An angle-dependent inverse-square term in three dimensions

(a) In polar coordinates in three dimensions, let K = −∇² − 2/r + V(θ)/r² with V = 1 − 6 cos²θ (ħ²/2m = 1). Decide whether K is bounded below on states with L_z = 1, and if so enclose its lowest energy E₀ there.
(b) As in (a), with V = 2 − 10 cos²θ.

Bounds are rounded outwards (lower ones down, upper ones up). Gaps and percentages come from the rounded numbers as printed.

(a) Let Λ be the lowest level with L_z = 1 of the angular operator H = L² + V. The radial problem has Λ/r², so by Hardy's inequality K is bounded below in this sector if Λ > −1/4, and not if Λ < −1/4. Writing ψ = f(θ) sin θ e^(iϕ) turns H into −Δ + V on f, where Δf = f″ + 3f′ cot θ, with weight sin³θ, and V gains the constant 2. With c = cos θ ∈ [−1, 1] and the constant 2 included, V = 3 − 6c².

For real W(θ), integrating ‖f′ + Wf‖² by parts gives H = A†A + U, with A = d/dθ + W and U = V + div W − W², where div W = W′ + 3W cot θ. As A†A ≥ 0, Λ ≥ inf U, and a number lies under U if the difference can be written with no negative term. With W = (bc³ + ac) sin θ, U = b²c⁸ + (2ab − b²)c⁶ + (a² − 2ab + 7b)c⁴ + (−a² + 5a − 3b − 6)c² + 3 − a, and inf U is largest near a = 1.38 and b = −0.236. For W = (11c/8 − 9c³/40) sin θ,
  div W = −63c⁴/40 + 151c²/20 − 11/8 and W² = −81c⁸/1600 + 1071c⁶/1600 − 803c⁴/320 + 121c²/64
  U = 81c⁸/1600 − 1071c⁶/1600 + 299c⁴/320 − 109c²/320 + 13/8
  U − 317/200 = (c² − 1/4)²[(1 − c²)(1899/3200 − 81c²/1600) + 403/25600] + 27c²/6400 + 789/409600 ≥ 0
so Λ ≥ 317/200 = 1.585.

Take f = 1 + 3c²/4, so that f′ = −(3c/2) sin θ. Averaging over the normalized measure, ⟨cⁿ⁺²⟩/⟨cⁿ⟩ = (n + 1)/(n + 5) and odd moments vanish, so ⟨c²⟩ = 1/5, ⟨c⁴⟩ = 3/35 and ⟨c⁶⟩ = 1/21. Then
  norm = ⟨9c⁴/16 + 3c²/2 + 1⟩ = 27/560 + 3/10 + 1 = 151/112
  kinetic = ⟨−9c⁴/4 + 9c²/4⟩ = −27/140 + 9/20 = 9/35
  potential = ⟨−27c⁶/8 − 117c⁴/16 − 3c²/2 + 3⟩ = −9/56 − 351/560 − 3/10 + 3 = 153/80
and Λ ≤ (9/35 + 153/80)/(151/112) = 243/151 < 1.60928.

So K is bounded below in this sector. Its Friedrichs extension has E₀ = −4/(1 + 2√(Λ + 1/4))², which increases with Λ: E₀ ≥ −4/(1 + 2√(367/200))² > −0.29073 and E₀ ≤ −4/(1 + 2√(1123/604))² < −0.28795.

So −0.29073 ≤ E₀ ≤ −0.28795, a gap of 0.96% of the binding energy. Numerically (uncertified) E₀ ≈ −0.288240. On the same scale the lower bound misses it by 0.86%, and the upper by 0.10%.

(b) With c = cos θ ∈ [−1, 1] and the constant 2 included, V = 4 − 10c².

With W = (bc³ + ac) sin θ, U = b²c⁸ + (2ab − b²)c⁶ + (a² − 2ab + 7b)c⁴ + (−a² + 5a − 3b − 10)c² + 4 − a, and inf U is largest near a = 2.47 and b = −0.637. For W = (5c/2 − 2c³/3) sin θ,
  div W = −14c⁴/3 + 29c²/2 − 5/2 and W² = −4c⁸/9 + 34c⁶/9 − 115c⁴/12 + 25c²/4
  U = 4c⁸/9 − 34c⁶/9 + 59c⁴/12 − 7c²/4 + 3/2
  U − 47/36 = 4c⁸/9 − 34c⁶/9 + 59c⁴/12 − 7c²/4 + 7/36 = (c² − 1/4)²(1 − c²)(28/9 − 4c²/9) + c²/36 ≥ 0
so Λ ≥ 47/36 > 1.3055.

Take f = 1 + 3c²/2 + c⁴/2, so that f′ = (−2c³ − 3c) sin θ. Averaging over the normalized measure, ⟨cⁿ⁺²⟩/⟨cⁿ⟩ = (n + 1)/(n + 5) and odd moments vanish, so ⟨c²⟩ = 1/5, ⟨c⁴⟩ = 3/35, ⟨c⁶⟩ = 1/21, ⟨c⁸⟩ = 1/33 and ⟨c¹⁰⟩ = 3/143. Then
  norm = ⟨c⁸/4 + 3c⁶/2 + 13c⁴/4 + 3c² + 1⟩ = 1/132 + 1/14 + 39/140 + 3/5 + 1 = 323/165
  kinetic = ⟨−4c⁸ − 8c⁶ + 3c⁴ + 9c²⟩ = −4/33 − 8/21 + 9/35 + 9/5 = 1796/1155
  potential = ⟨−5c¹⁰/2 − 14c⁸ − 53c⁶/2 − 17c⁴ + 2c² + 4⟩ = −15/286 − 14/33 − 53/42 − 51/35 + 2/5 + 4 = 18082/15015
and Λ ≤ (1796/1155 + 18082/15015)/(323/165) = 41430/29393 < 1.4096.

So K is bounded below in this sector. Its Friedrichs extension has E₀ = −4/(1 + 2√(Λ + 1/4))², which increases with Λ: E₀ ≥ −4/(1 + 2√(14/9))² = −4/(1 + 2√14/3)² > −0.3276 and E₀ ≤ −4/(1 + 2√(195113/117572))² < −0.3127.

So −0.3276 ≤ E₀ ≤ −0.3127, a gap of 4.8% of the binding energy. Numerically (uncertified) E₀ ≈ −0.31314. On the same scale the lower bound misses it by 4.6%, and the upper by 0.14%.